Is there a bond in the 4fσ state of an electron and the charges 2/3 and 1/3?

An electron in ℝ³ has H = −½Δ − 2/(3r_A) − 1/(3r_B) in atomic units, with A and B fixed R apart. In ξ = (r_A+r_B)/R and η = (r_B−r_A)/R, the level that becomes 4f in the united atom, 4fσ, has axial angular momentum m = 0, no node in ξ and 3 nodes in η. With its energy E(R), does W = E + 2/(9R) have a well, or dip under its limit at infinite R?

Bounds are rounded outwards (lower ones down, upper ones up), with the well's depth rounded down and distances after "good to" up. The percentage comes from the printed numbers.

1sσ, 2pσ, 3dσ and 4fσ never cross, so at large R they end at −2/9 (n = 1 on A), −1/18 (n = 1 on B), −1/18 (n = 2 on A) and −2/81 (n = 3 on A), 4fσ with parabolic numbers n₁ = 0, n₂ = 2. There W ≈ −2/81 − 1/(9R) − 9/(2R²) − 54/R³ (uncertified), which attracts at long range through the charges 1/3 and −1/3 of the fragments.

With E = −2p²/R², 2r_Ar_B(H−E) is the sum of X = −∂(ξ²−1)∂ + p²(ξ²−1) − Rξ on ξ > 1 and Y = −∂(1−η²)∂ + p²(1−η²) − (1/3)Rη on |η| < 1. X's lowest eigenvalue α and Y's fourth β grow with p and cancel at the level, so 4fσ lies above a trial energy exactly when α + β > 0 there. On Laguerre and Legendre series, X and Y are diagonal plus a sum of squares. Dropping the squares beyond a cut gives exact floors under α and β, and zeroing the coefficients beyond it gives ceilings.
An uncertified scan of the curve suggests three distances, and their energies the trial value W = −0.0361, where p² = (1/9)R + 0.01805R²:
R = 20, p² ≈ 9.4422: α ≥ −16.7 and β ≥ 17.3, so α + β ≥ 0.6.
R = 25, p² ≈ 14.059: α ≤ −20.26 and β ≤ 20.23, so α + β ≤ −0.03.
R = 30, p² ≈ 19.578: α ≥ −23.92 and β ≥ 23.97, so α + β ≥ 0.05.
So W is under −0.0361 at 25 but above it at 20 and 30, and has a minimum between. Shorter cuts at N Laguerre and L Legendre terms show how many that takes:
N | L | W(20) ≥ | W(25) ≤ | W(30) ≥ | well? | time
2 | 5 | −0.04055 | −0.03355 | −0.06839 | undecided | 10 ms
2 | 7 | −0.03394 | −0.03611 | −0.03762 | undecided | 10 ms
2 | 9 | −0.03358 | −0.03620 | −0.03611 | yes | 10 ms
3 | 9 | −0.03318 | −0.03622 | −0.03601 | yes | 10 ms
3 | 11 | −0.03318 | −0.03622 | −0.03598 | yes | 10 ms

Closer triples narrow it. W(27) is at least 2.3×10⁻⁵ under W(26) and 6.8×10⁻⁵ under W(28). W(26.8) is at least 5.9×10⁻⁷ under W(26.6) and 3.1×10⁻⁶ under W(27). W(26.73) is at least 5.2×10⁻⁹ under W(26.72) and 4.3×10⁻⁹ under W(26.74). So a minimum lies within 0.01 of 26.73, where W ≤ −0.03639.

Here are more enclosures along 4fσ. The kinetic energy T, and W's slope, which the virial theorem gives as −(W+T)/R from unrounded values, are uncertified.
R | E | W + 2/81 | T | slope
16 | [−0.0407, −0.0406] | [−0.0022, −0.0020] | 0.0597 | −0.0021
21 | [−0.0448, −0.0447] | [−0.0096, −0.0094] | 0.0529 | −0.00089
27 | [−0.0447, −0.0446] | [−0.0118, −0.0116] | 0.0357 | 3×10⁻⁵
33 | [−0.0419, −0.0418] | [−0.0105, −0.0103] | 0.0243 | 0.00033
43 | [−0.0369, −0.0368] | [−0.0071, −0.0069] | 0.0180 | 0.00032
67 | [−0.0310, −0.0309] | [−0.0030, −0.0028] | 0.0229 | 7.1×10⁻⁵
100 | [−0.0286, −0.0285] | [−0.0017, −0.0015] | 0.0241 | 2.2×10⁻⁵

To cover the gaps between these points, note that the product RE falls as R grows, with slope −T. So a floor under E at R keeps W ≥ −0.045 inwards as far as (RE + 2/9)/(−0.045):
E(100) ≥ −0.0286 gives RW ≥ −2.86 + 2/9, good to 59.
E(59) ≥ −0.0322 gives RW ≥ −1.8998 + 2/9, good to 38.
E(38) ≥ −0.0392 gives RW ≥ −1.4896 + 2/9, good to 28.2.
E(28.2) ≥ −0.0442 gives RW ≥ −1.24644 + 2/9, good to 22.8.
E(22.8) ≥ −0.0452 gives RW ≥ −1.03056 + 2/9, good to 18.
E(18) ≥ −0.0429 gives RW ≥ −0.7722 + 2/9, good to 12.3.
E(12.3) ≥ −0.0363 gives RW ≥ −0.44649 + 2/9, good to 5.
E(5) ≥ −0.0319 gives RW ≥ −0.1595 + 2/9, good to 0.
That is 8 steps. W ≥ −0.0385 takes 16 steps (0.1 s). W ≥ −0.0367 takes 39 steps (0.3 s).

So the least W for R ≤ 100 is in [−0.0367, −0.03639], a gap of 2.7% of the depth 0.0116 that comes next. 4fσ is bound by at least 0.0116 hartree (0.31 eV) against −2/81. Multiplying both charges by t, at R/t, multiplies E by t² and the repulsion by t³, so it stays bound for t < 1 + 0.0116×26.73/(2/9), which is at least 2.3.